A ladder of bounds on the lowest ¹A₁, ³T₂ and ¹T₂ levels of two electrons on four charges 1/2 (regular tetrahedron, R = 3 bohr)

Two electrons move in the continuum around fixed point charges: X(1), X(2), X(3) and X(4) form a regular tetrahedron of edge R, where R = 3. In atomic units Ĥ = h₁ + h₂ + 1/r₁₂, with h = −∇²/2 − (1/2)/r_X(1) − (1/2)/r_X(2) − (1/2)/r_X(3) − (1/2)/r_X(4). Energies omit the Coulomb energy among the centres, 6·(1/4)/3 = 0.5. The point group is Td, with X(1) at (1.06, 1.06, 1.06), X(2) at (−1.06, −1.06, 1.06), X(3) at (1.06, −1.06, −1.06) and X(4) at (−1.06, 1.06, −1.06). In each of the sectors ¹A₁ (totally symmetric), ³T₂ (transforming like z) and ¹T₂, the levels are E₀ ≤ E₁ ≤ …, with each multiplet counted once. Enclose E₀.

Bounds are rounded outwards (lower ones and ρ down, upper ones up). Percentage gaps come from the printed numbers.

The simplest bound unites the centres. With the hydrogen-like g_A = −∇²/2 − 2/r_A, h = (1/4)g_X(1) + (1/4)g_X(2) + (1/4)g_X(3) + (1/4)g_X(4), so dropping the repulsion and filling each g's shells gives at least −4 for singlets (1s²) and −2.5 for triplets (1s 2s). The states of h below −0.106 are counted by the eigenvalues above 1 of its Birman–Schwinger kernel. Expanding that in 1540 Sturmians, with a bound on the rest, shows that eigenvalue number 30 is at most 0.932, so there are only 29: 4×a₁ + 6×t₂ + 2×e + t₁. Gaussian orbitals |i⟩ approximate those, and 2×a₁ + 2×t₂ + e more allow for correlation. Bounds on their residuals prove h ≥ Σ eᵢ|i⟩⟨i| − 0.106(1 − P), where P projects on all 39. These are the main ones used below, with their radius about the centre of charge and their e:

orbital | √⟨r²⟩ | e
1a₁ | 2.27 | −0.7126
1t₂ | 3.32 | −0.4309
2a₁ | 5.58 | −0.2849
2t₂ | 5.66 | −0.2254
3t₂ | 7.6 | −0.1959
3a₁ | 11 | −0.1512
4t₂ | 11 | −0.1272

¹A₁ has 6·7/2 (a₁⊗a₁) + 8·9/2 (t₂⊗t₂) + 3·4/2 (e⊗e) + 1·2/2 (t₁⊗t₁) = 64 configurations. ³T₂ has 6·8 (a₁⊗t₂) + 8·7/2 (t₂⊗t₂) + 8·3 (t₂⊗e) + 8·1 (t₂⊗t₁) + 3·1 (e⊗t₁) = 111 configurations. ¹T₂ has 6·8 (a₁⊗t₂) + 8·9/2 (t₂⊗t₂) + 8·3 (t₂⊗e) + 8·1 (t₂⊗t₁) + 3·1 (e⊗t₁) + 1·2/2 (t₁⊗t₁) = 120 configurations. Without repulsion a configuration has its bare energy, the sum of its e. A state with an electron outside P is only known to lie above −0.7126 − 0.106 = −0.8186, a ceiling on every bound from these orbitals. Bazley's projection restores part of the repulsion: by Cauchy–Schwarz, 1/r₁₂ is at least the operator that is (Q r₁₂ Q)⁻¹ on a set Q of configurations and 0 elsewhere, so that replacement lowers every level.

Alone in Q, a configuration is lifted by 1/⟨r₁₂⟩, which is less than its true ⟨1/r₁₂⟩, while the others stay at their bare energies. The lowest few are:

sector | configuration | bare | ⟨r₁₂⟩ | bare + 1/⟨r₁₂⟩ | ⟨1/r₁₂⟩
¹A₁ | (1a₁)² | −0.7126 − 0.7126 = −1.4252 | 2.939 | −1.08 | 0.437
¹A₁ | 1a₁ 2a₁ | −0.7126 − 0.2849 = −0.9975 | 5.540 | −0.82 | 0.250
¹A₁ | 1a₁ 3a₁ | −0.7126 − 0.1512 = −0.8638 | 10.08 | −0.76 | 0.137
¹A₁ | (1t₂)² | −0.4309 − 0.4309 = −0.8618 | 4.064 | −0.62 | 0.366
³T₂ | 1a₁ 1t₂ | −0.7126 − 0.4309 = −1.1435 | 4.166 | −0.90 | 0.276
³T₂ | 1a₁ 2t₂ | −0.7126 − 0.2254 = −0.9380 | 5.691 | −0.76 | 0.208
³T₂ | 1a₁ 3t₂ | −0.7126 − 0.1959 = −0.9085 | 7.451 | −0.77 | 0.161
³T₂ | 1a₁ 4t₂ | −0.7126 − 0.1272 = −0.8398 | 10.21 | −0.74 | 0.122
¹T₂ | 1a₁ 1t₂ | −0.7126 − 0.4309 = −1.1435 | 3.249 | −0.84 | 0.406
¹T₂ | 1a₁ 2t₂ | −0.7126 − 0.2254 = −0.9380 | 5.645 | −0.76 | 0.224
¹T₂ | 1a₁ 3t₂ | −0.7126 − 0.1959 = −0.9085 | 7.400 | −0.77 | 0.180
¹T₂ | (1t₂)² | −0.4309 − 0.4309 = −0.8618 | 4.249 | −0.63 | 0.312

With Q made of all configurations of the lowest orbitals (15 s in all), each sector's first two levels are bounded as follows:

orbitals | size of Q in ¹A₁ | E₀ ≥ | E₁ ≥ | size of Q in ³T₂ | E₀ ≥ | E₁ ≥ | size of Q in ¹T₂ | E₀ ≥ | E₁ ≥
1 | 1 | −1.0851 | −0.9975 | 0 | −1.1435 | −0.9380 | 0 | −1.1435 | −0.9380
4 | 2 | −1.0765 | −0.9975 | 1 | −0.9380 | −0.9085 | 2 | −0.9380 | −0.9085
5 | 4 | −1.0731 | −0.8638 | 2 | −0.9380 | −0.9085 | 3 | −0.9380 | −0.9085
8 | 6 | −1.0729 | −0.8638 | 5 | −0.9085 | −0.8998 | 7 | −0.9085 | −0.8398
13 | 10 | −1.0716 | −0.8638 | 12 | −0.8987 | −0.8398 | 15 | −0.8418 | −0.8398
18 | 21 | −1.0706 | ceiling | 26 | −0.8981 | −0.8367 | 30 | −0.8415 | −0.8367
29 | 35 | −1.0701 | ceiling | 59 | −0.8975 | ceiling | 66 | −0.8411 | ceiling
33 | 47 | −1.0660 | ceiling | 79 | −0.8957 | ceiling | 87 | −0.8399 | ceiling
39 | 64 | −1.0624 | ceiling | 111 | −0.8932 | ceiling | 120 | −0.8379 | ceiling

For a normalized ψ of K symmetrized correlated Gaussians, λ = ⟨Ĥ⟩ is an upper bound and r = (Ĥ − λ)ψ is the residual. If λ < ρ ≤ E₁, then (Ĥ − E₀)(Ĥ − ρ) ≥ 0, which gives Temple's E₀ ≥ λ − ‖r‖²/(ρ − λ). Even with half its kinetic energy, h is certified to stay above −0.88. So with T the electrons' kinetic energy and any s > 0, Ĥ + c ≥ (T + s)/2 for c = 1.76 + s/2. Dividing the product by Ĥ + c discounts the residual's short wavelengths, and gives the weighted bound E₀ ≥ λ − μ(ρ + c)/(ρ − λ) for a certified μ ≥ 2⟨r|(T + s)⁻¹|r⟩. Both norms are rounded up far enough to cover the rounding of λ.

¹A₁ has ρ = −0.819, s = 0.5 and c = 2.01:

K | λ | ‖r‖² | μ | Temple's bound | weighted bound | seconds
1 | −1.032 | 0.111 | 0.0528 | −1.554 | −1.328 | 0.1
2 | −1.0479 | 0.0836 | 0.0213 | −1.414 | −1.1588 | 0.2
4 | −1.0549 | 0.0444 | 0.00412 | −1.244 | −1.0758 | 0.4
8 | −1.05639 | 0.0205 | 0.000625 | −1.1428 | −1.05953 | 1.2
16 | −1.056599 | 0.00949 | 8.99×10⁻⁵ | −1.0966 | −1.057050 | 3.5
32 | −1.0566301 | 0.00343 | 8.41×10⁻⁶ | −1.0711 | −1.0566723 | 11
64 | −1.05663306 | 0.00119 | 5.72×10⁻⁷ | −1.06165 | −1.05663593 | 40

In the last row ρ − λ = 0.23763306, so the weighted bound subtracts 5.72×10⁻⁷·1.191/0.23763306 ≤ 0.00000287.

³T₂ has ρ = −0.819, s = 0.5 and c = 2.01:

K | λ | ‖r‖² | μ | Temple's bound | weighted bound | seconds
2 | −0.881 | 0.0589 | 0.0180 | −1.831 | −1.227 | 0.1
4 | −0.8872 | 0.0417 | 0.00802 | −1.499 | −1.0273 | 0.2
8 | −0.8902 | 0.0222 | 0.00253 | −1.202 | −0.9326 | 0.6
16 | −0.89125 | 0.0124 | 0.000359 | −1.063 | −0.89717 | 1.6
32 | −0.891389 | 0.00475 | 4.61×10⁻⁵ | −0.9571 | −0.892148 | 4.4
64 | −0.891404 | 0.00240 | 9.27×10⁻⁶ | −0.9246 | −0.891557 | 13
128 | −0.8914076 | 0.000830 | 1.21×10⁻⁶ | −0.9029 | −0.8914276 | 49

In the last row ρ − λ = 0.0724076, so the weighted bound subtracts 1.21×10⁻⁶·1.191/0.0724076 ≤ 0.0000200.

¹T₂ has ρ = −0.819, s = 0.5 and c = 2.01:

K | λ | ‖r‖² | μ | Temple's bound | weighted bound | seconds
2 | −0.812 | 0.0690 | 0.0390 | no bound | no bound | 0.1
4 | −0.825 | 0.0545 | 0.0172 | −9.91 | −4.240 | 0.2
8 | −0.8323 | 0.0366 | 0.00499 | −3.59 | −1.2792 | 0.6
16 | −0.8342 | 0.0156 | 0.000693 | −1.87 | −0.8886 | 1.6
32 | −0.8344 | 0.00817 | 0.000144 | −1.365 | −0.8456 | 4.2
64 | −0.83454 | 0.00358 | 2.37×10⁻⁵ | −1.065 | −0.83636 | 14
128 | −0.834552 | 0.00183 | 4.16×10⁻⁶ | −0.953 | −0.834871 | 48

In the last row ρ − λ = 0.015552, so the weighted bound subtracts 4.16×10⁻⁶·1.191/0.015552 ≤ 0.000319.

Here are the lower bounds together. In brackets is each one's gap to the best upper bound, relative to the ionization energy (the ion's ground energy, from a separate trial function, less this level's upper bound: −0.713 + 1.056 = 0.343 for ¹A₁, −0.713 + 0.891 = 0.178 for ³T₂, −0.713 + 0.834 = 0.121 for ¹T₂).

method | ¹A₁ | ³T₂ | ¹T₂
united centres | −4 (858%) | −2.5 (904%) | −4 (2616%)
bare | −1.4252 (107%) | −1.1435 (142%) | −1.1435 (255%)
Bazley, one configuration | −1.0851 (8.3%) | −0.9380 (26%) | −0.9380 (85%)
Bazley, 39 orbitals | −1.0624 (1.7%) | −0.8932 (1.0%) | −0.8379 (2.8%)
Temple | −1.06165 (1.5%) | −0.9029 (6.5%) | −0.953 (98%)
weighted | −1.05663593 (0.00084%) | −0.8914276 (0.011%) | −0.834871 (0.26%)
E₀ ∈ | [−1.05663593, −1.05663306] | [−0.8914276, −0.8914076] | [−0.834871, −0.834552]

³T₂ − ¹A₁ is in [0.16520546, 0.16522833], and the first row whose bound on ³T₂ proves that order is "Bazley, one configuration". ¹T₂ − ¹A₁ is in [0.22176206, 0.22208393], and the first row whose bound on ¹T₂ proves that order is "Bazley, one configuration". Adding 0.5 for the centres puts ¹A₁ below −0.556, at least 0.306 below separated centres with one 1s electron on a charge 1/2 and one 1s electron on another charge 1/2 (−1/8 − 1/8 = −0.25), which is not the only way to break up. Adding 0.5 for the centres puts ³T₂ below −0.391, at least 0.141 below separated centres with one 1s electron on a charge 1/2 and one 1s electron on another charge 1/2. The lowest triplet is ³T₂, as the same methods give ³A₁ ≥ −0.8218 and at least −0.8186 in every other sector. The last trial functions have these means, which are not bounds (Σ runs over the electrons, and equivalent centres are averaged):

state | kinetic energy | r₁₂ | 1/r₁₂ | Σ1/r_X(1)
¹A₁ | 0.379 | 3.85 | 0.313 | 0.874
³T₂ | 0.433 | 5.04 | 0.227 | 0.776
¹T₂ | 0.366 | 5.67 | 0.220 | 0.710